Gap of a valence-bond solid of spin 1

An infinite chain of sites A of spin 1 has H = Σhᵢ, with h = P(2) on each bond, where P(J) projects two neighbours on total spin J. Bound the bulk gap Δ.

All bounds are rounded outwards (lower ones down, upper ones up). The percentage width comes from the printed bounds, as do the percentages after “at least”, which are rounded down.

The ground state Ω has n = 1 spin-½ singlet on AA, which caps J at 1, and is unique by the AKLT argument. With x = Sᵢ·Sᵢ₊₁:
AA: J = 0, 1, 2 has x = −2, −1, 1, so h = (x + 2)(x + 1)/6

Upper bounds. The single mode ΣuᵢSᵢᶻΩ is orthogonal to Ω. Sᵢᶻ raises a bond's total spin J by at most 1, so the bond costs K|uᵢ − uᵢ₊₁|², with K the product of the top J's probability, the mean squared matrix element and the first penalty. Correlations are ⟨SᵢᶻSⱼᶻ⟩ = (Sᵢ+1)(Sⱼ+1)/3 times −n/(n+2) for each bond between.
bond | J: probability | squared element | K | −n/(n+2)
AA | 0: 1/3, 1: 2/3 | 1 → 2: 5/18 | 5/27 | −1/3
For uᵢ = (−1)ⁱ a cell has energy 20/27 and squared norm 2, so Δ ≤ 10/27. Optimizing a plane wave that alters Ω's matrix-product tensors on 1, 2, 3, 4, 5 sites (2, 6, 16, 44, 122 parameters, 0.06 s) gives Δ ≤ 10/27, 0.35064, 0.35017, 0.35013, 0.35013 at a phase per cell of π. On 4 sites, waves with Sᶻ = 0, 1, 2 give 0.35013, 0.35013, 0.800.

On three sites the penalized spins of the two bonds overlap by 6j symbols. The lowest sectors of h₁ + h₂ with several states in which both bonds can be penalized:
sites | total spin | bond spins | overlaps | least nonzero level
AAA | 1 | 2 × 2 | [[1/6]] | 5/6
AAA | 2 | 2 × 2 | [[1/2]] | 1/2
Over all sectors, listed or not, the nonzero levels are at least 1/2 on AAA. As H² ≥ Σ(hᵢ + hᵢ₊₁)² − Σhᵢ², and h² is at most its largest weight times h, H² ≥ γH holds with γ = 1/2 + 1/2 − 1, which is not positive.

A short certificate, checked exactly, is M = 0.5{h₁,h₂} + 0.5{h₂,h₃} + {h₁,h₃} + 0.17h₁ + 0.38h₂ + 0.17h₃ ≥ 0, with h² = h. The anticommutators have total weight 1 at each distance up to 2, as in H², and farther terms commute and have products ≥ 0. So the translates of M add up to at most H² − 0.28H, and Δ ≥ 0.28.

Lower bounds. Let εₘ be the least nonzero level of m consecutive terms with open ends. Terms more than 1 apart commute, so their products are ≥ 0, and ‖h‖ ≤ 1. Squaring the block and adding its translates, as Knabe did, then gives Δ ≥ (mεₘ − 1)/(m − 1). Gosset and Mozgunov's weights j(m + 1 − j) on the terms give (75/77)(ε₈ − 1/15) at m = 8. More flexibly, a semidefinite program makes Σᵢⱼhᵢhⱼ/(m − |i − j|) − γΣhᵢ/m + Y⊗1 − 1⊗Y ≥ 0 on the block, where Y acts on the excited states of m − 1 terms, within each total spin. Over all translates Y cancels and only distant products are missing, so H² ≥ γH and Δ ≥ γ.
m | largest matrix | εₘ ≥ | its total spin | Knabe | Gosset–Mozgunov | unknowns in Y | γ | seconds
2 | 3 | 1/2 | 2 | none | none | 1 | none | <0.01
3 | 6 | 0.4489 | 2 | 0.173 | 0.206 | 7 | 0.293 | 0.03
4 | 15 | 0.4132 | 2 | 0.2176 | 0.253 | 46 | 0.3480 | 0.07
5 | 40 | 0.3984 | 2 | 0.248 | 0.2795 | 306 | 0.34976 | 0.1
6 | 105 | 0.3865 | 2 | 0.2638 | 0.289 | 2126 | 0.34998 | 3
7 | 280 | 0.3793 | 2 | 0.275 | 0.295 | – | not run | 0.2
8 | 750 | 0.3738 | 2 | 0.284 | 0.299 | – | not run | 1

What mattered at m = 5. Each version of that inequality is limited by a worst block state (uncertified), whose products at distance 0, 1, … add up to about the best γ, in units of its energy. With Y = 0 it has 11, 26, 26, 26, 11% of its energy on successive terms, whereas Y forces equal shares.
version | products by distance | γ
Y = 0 | 1.000, −0.794, 0.059, 0.001, ≈0 | 0.266
no products beyond distance 1 | 1.000, −0.796 | 0.204
full | 1.000, −0.706, 0.055, 0.001, 0.0001 | 0.34976

So 0.34998 ≤ Δ ≤ 0.35013, a width of 0.043% of the upper bound. The bound from the best explicit u above is too high by at least 5.7%. The level ε₈ exceeds Δ by at least 6.7%.